Magnetization steps of spins 1 on a tube of 3 stacked triangles

All 9 sites have spin s = 1. H = Σ J Sᵢ·Sⱼ over 15 bonds:
J = 1 on 1–2, 1–3, 1–4, 2–3, 2–5, 3–6, 4–5, 4–6, 4–7, 5–6, 5–8, 6–9, 7–8, 7–9, 8–9
Bound the lowest energy E(S) of each total spin. With M the total Sᶻ, which M are provably the ground state's in H − hM?

Bounds on E(S) are rounded outwards (lower ones down, upper ones up). Gaps, steps and percentages come from the printed numbers.

The polarized state has E(9) = 15×1 = 15. A magnon Σ uᵢS⁻ᵢ lowers this by ε if εuᵢ = Σⱼ J sⱼ(uᵢ − uⱼ). Here Σⱼ J sⱼ is 3 on {1,2,3,7,8,9} and 4 on {4,5,6}, which leads to ε(ε − 1)(ε − 3)³(ε − 4)²(ε − 6)² = 0. The largest ε is 6 (2-fold). With each spin split into 2s spins 1/2, magnons are bosons whose hard cores and SᶻSᶻ repulsion (J > 0) only raise the energy, so E(9 − k) ≥ 15 − 6k, and ε is the saturation field. A mode with this ε has u = 2 on {5}, 1 on {1,7}, −1 on {2,8} and −2 on {4}, and 0 elsewhere.

For S = 3, split H − 3M into solvable pieces, whose minima add up to a lower bound. S(A) sums the spins on the sites A, and a ⊗ b → c gives the sizes of two spins and of their sum. M′ is a piece's own M:
  S₁·S₄ − M′ is least at 1 ⊗ 1 → 0: −2 − 1×0 = −2; likewise S₂·S₅, S₃·S₆, S₄·S₇, S₅·S₈ and S₆·S₉
  0.5 S(1,2,3)² − 2M′ is least at spin 1: 0.5×2 − 2×1 = −1; likewise S(7,8,9)²
  0.5 S(4,5,6)² − M′ is least at spin 0: 0.5×0 − 1×0 = 0
The pieces' fields total 2 + 1 = 3 on 1, 2, 3, 7, 8, 9; 3×1 = 3 on 4, 5, 6. Subtract the squares' s(s+1) terms, 9. The sum is −6×2 − 2×1 − 9 = −23, so at M = S, E(S) ≥ −23 + 3S.

A moment bound minimizes ⟨H⟩ requiring only ⟨O†O⟩ ≥ 0 for spin polynomials O of a given degree (at degree 3, scalars and vectors on connected sites), and that S² acts as S(S+1) in the moments used. From degree 2 it also uses two facts about a sector's lowest state: ⟨[H, Sᵢ·Sⱼ×Sₖ]⟩ = 0, and ⟨[O, [H, O]]⟩ ≥ 0 for O = Σ c Sᵢ·Sⱼ. At S = 3 the sizes are 6 (<0.1 s), 80 (<0.1 s) and 400 (0.4 s) moments. Certified bounds on E(S), with the pieces retuned for each S:
S | multiplets | magnons ≥ | pieces ≥ | degree 1 ≥ | degree 2 ≥ | degree 3 ≥ | trial ≤
8 | 8 | 9.000 | 9.000 | 1.000 | 8.733 | 8.998 | 9.000
7 | 36 | 3.000 | 3.000 | −3.966 | 3.279 | 3.595 | 3.777
6 | 111 | −3.000 | −2.500 | −8.272 | −1.406 | −1.047 | −0.841
5 | 258 | −9.000 | −7.000 | −11.937 | −5.354 | −4.993 | −4.651
4 | 468 | −15.000 | −11.000 | −14.973 | −8.581 | −8.273 | −7.899
3 | 672 | −21.000 | −14.000 | −17.391 | −11.134 | −10.876 | −10.635
2 | 750 | −27.000 | −16.000 | −19.198 | −13.048 | −12.791 | −12.536
1 | 603 | −33.000 | −17.000 | −20.400 | −14.321 | −14.030 | −13.838
0 | 232 | −39.000 | −18.000 | −21.001 | −14.932 | −14.568 | −14.504

Relative to the spectrum's width, about 15 + 14.504 = 29.504, the worst gaps to the trial energies are 83% for magnons (at S = 0), 12% for pieces (at S = 0), 27% for degree 1 (at S = 8), 2.4% for degree 2 (at S = 5) and 1.3% for degree 3 (at S = 4).

M = S is lowest wherever its trial energy − hS is below the lower bound − hS′ of every other spin S′. That proves these steps below saturation:
  M = 0 between h = 0 and −14.03 + 14.504 = 0.474
  M = 1 between h = −13.838 + 14.568 = 0.73 and −12.791 + 13.838 = 1.047
  M = 2 between h = −12.536 + 14.03 = 1.494 and −10.876 + 12.536 = 1.66
  M = 3 between h = −10.635 + 12.791 = 2.156 and −8.273 + 10.635 = 2.362
  M = 6 between h = −0.841 + 4.993 = 4.152 and 3.595 + 0.841 = 4.436
  M = 7 between h = 3.777 + 1.047 = 4.824 and 9 − 3.777 = 5.223
  M = 8 between h = 9 − 3.595 = 5.405 and 15 − 9 = 6
The widest of these, at 8/9 of the full M, spans 9.9% of the saturation field. The table leaves M = 4 and 5 undecided.